32 particles with the Coulomb repulsion 1/r in a periodic 2D cell

32 identical classical particles lie in a periodic cell of area 32, which is a 1 : 2 rectangle. They and their images interact by v(r) = 1/r, in a uniform neutralizing background. Enclose e₀, the least value of the energy per particle e.

Bounds, including those on the frustration, are rounded outwards (lower ones down, upper ones up) after allowing for numerical error, which can move even a round value. Gaps come from the printed bounds.

The edges are 4, 8, and the wave exp(2πik·x) with indices (n₁ n₂) has k² = q/64, where q = 4n₁² + n₂². Take Ewald's split v = s + w with s = erfc(√π r)/r, and let a hat denote the Fourier transform. Then e = b + ½ Σ s(r) + ½ Σ m ŵ(k). The first sum is over a particle's partners and images, averaged over particles, and the second over k ≠ 0, with m = |Σ exp(2πik·x)|²/1024. The constant is b = [−ŝ(0) − w(0)]/2 = −2. Both sums are nonnegative, so e₀ ≥ −2.0001.

A Bravais lattice fits if its reciprocal basis has integer indices with determinant ±32. The best found are:
basis | q | first three r (partners) | ½ Σ s | ½ Σ m ŵ | e, at most
(4 0) (2 8) | 64, 80 | 1 (2), 1.118 (4), 1.803 (4) | 0.02127 | 0.02127 | −1.95746
(0 8) (4 3) | 64, 73 | 1 (2), 1.068 (2), 1.179 (2) | 0.02180 | 0.02180 | −1.95640
(2 7) (4 −2) | 65, 68 | 1.008 (2), 1.031 (2), 1.231 (2) | 0.022602 | 0.022602 | −1.95479
(3 −5) (4 4) | 61, 80 | 0.976 (2), 1.118 (2), 1.152 (2) | 0.02265 | 0.02265 | −1.95470
None of 304 numerical descents beats the first.

Following Delsarte and Yudin, move a function g(x) = Σ g_k cos(2πk·x)/32 from the first sum to the second. Both stay nonnegative if g lies below s summed over images and g_k ≥ −ŵ(k), and the bound rises by [g₀ − g(0)]/2. Linear programs find g, and Taylor bounds on boxes prove the inequality. Gaps are relative to the 0.0425 between b and the upper bound. Unused waves have g_k = 0, so their ½ Σ m ŵ is dropped, which is listed for the best trial on the same scale. The relaxed (dual) optimum can give an unused wave an impossible m ≤ −0.002, and the first with k² < 5.5 is named.
q up to | waves | lower bound | gap | dropped | violated | seconds
20 | 36 | −1.9955 | 90% | 50% | m(0 5) = −0.12 | 0.3
41 | 70 | −1.9838 | 62% | 50% | m(3 3) = −0.48 | 0.3
68 | 112 | −1.9793 | 51% | 21% | m(3 7) = −0.15 | 0.5
137 | 216 | −1.96027 | 6.6% | under 0.1% | m(0 12) = −0.14 | 0.6
212 | 342 | −1.95962 | 5.1% | under 0.1% | m(7 5) = −0.051 | 1.4
320 | 498 | −1.95960 | 5.0% | under 0.1% | m(0 18) = −0.11 | 2.1
So −1.95960 ≤ e₀ ≤ −1.95746.

Some waves of the best certificate, with m averaged over those related by symmetry (uncertified; 0 means zero within the solvers' tolerance):
indices | number | q | k | ŵ | ŵ + g_k | m, relaxed | m, trial
(0 1) | 2 | 1 | 0.125 | 6.03 | 6.08 | 0 | 0
(0 2) | 2 | 4 | 0.250 | 2.12 | 2.16 | 0 | 0
(1 0) | 2 | 4 | 0.250 | 2.12 | 2.16 | 0 | 0
(2 6) | 4 | 52 | 0.901 | 0.0265 | 0.00907 | 0 | 0
(3 4) | 4 | 52 | 0.901 | 0.0265 | 0.00880 | 0 | 0
(1 7) | 4 | 53 | 0.910 | 0.0248 | 0.00879 | 0 | 0
(3 5) | 4 | 61 | 0.976 | 0.0147 | 0.0018 | 0 | 0
(0 8) | 2 | 64 | 1.000 | 0.0122 | 0 | 0.021 | 0
(4 0) | 2 | 64 | 1.000 | 0.0122 | 0 | 0.044 | 1
(2 7) | 4 | 65 | 1.008 | 0.0114 | 0.00027 | 0 | 0
(4 1) | 4 | 65 | 1.008 | 0.0114 | 2.1×10⁻⁵ | 0 | 0
(1 8) | 4 | 68 | 1.031 | 0.00948 | 0 | 0.16 | 0
(4 2) | 4 | 68 | 1.031 | 0.00948 | 0 | 0.15 | 0
(3 6) | 4 | 72 | 1.061 | 0.00740 | 0 | 0.40 | 0
(4 3) | 4 | 73 | 1.068 | 0.00695 | 0 | 0.26 | 0
(2 8) | 4 | 80 | 1.118 | 0.00454 | 0 | 0.090 | 1
(4 4) | 4 | 80 | 1.118 | 0.00454 | 0 | 0.13 | 0
(0 9) | 2 | 81 | 1.125 | 0.00427 | 0 | 0.14 | 0
(1 9) | 4 | 85 | 1.152 | 0.00336 | 0 | 0.22 | 0
(3 7) | 4 | 85 | 1.152 | 0.00336 | 5.6×10⁻⁵ | 0 | 0
(4 16) | 4 | 320 | 2.236 | 9.31×10⁻⁹ | 3.6×10⁻⁵ | 0 | 1
Over all waves, and from unrounded values, the trial's ½ Σ (ŵ + g_k) m is 3% of the gap, with 3% from (4 16), and its pairs' s − g is the rest.

The infinite triangular crystal has e = −1.960516. This cell provably frustrates it, by between 0.00091 and 0.0031 per particle.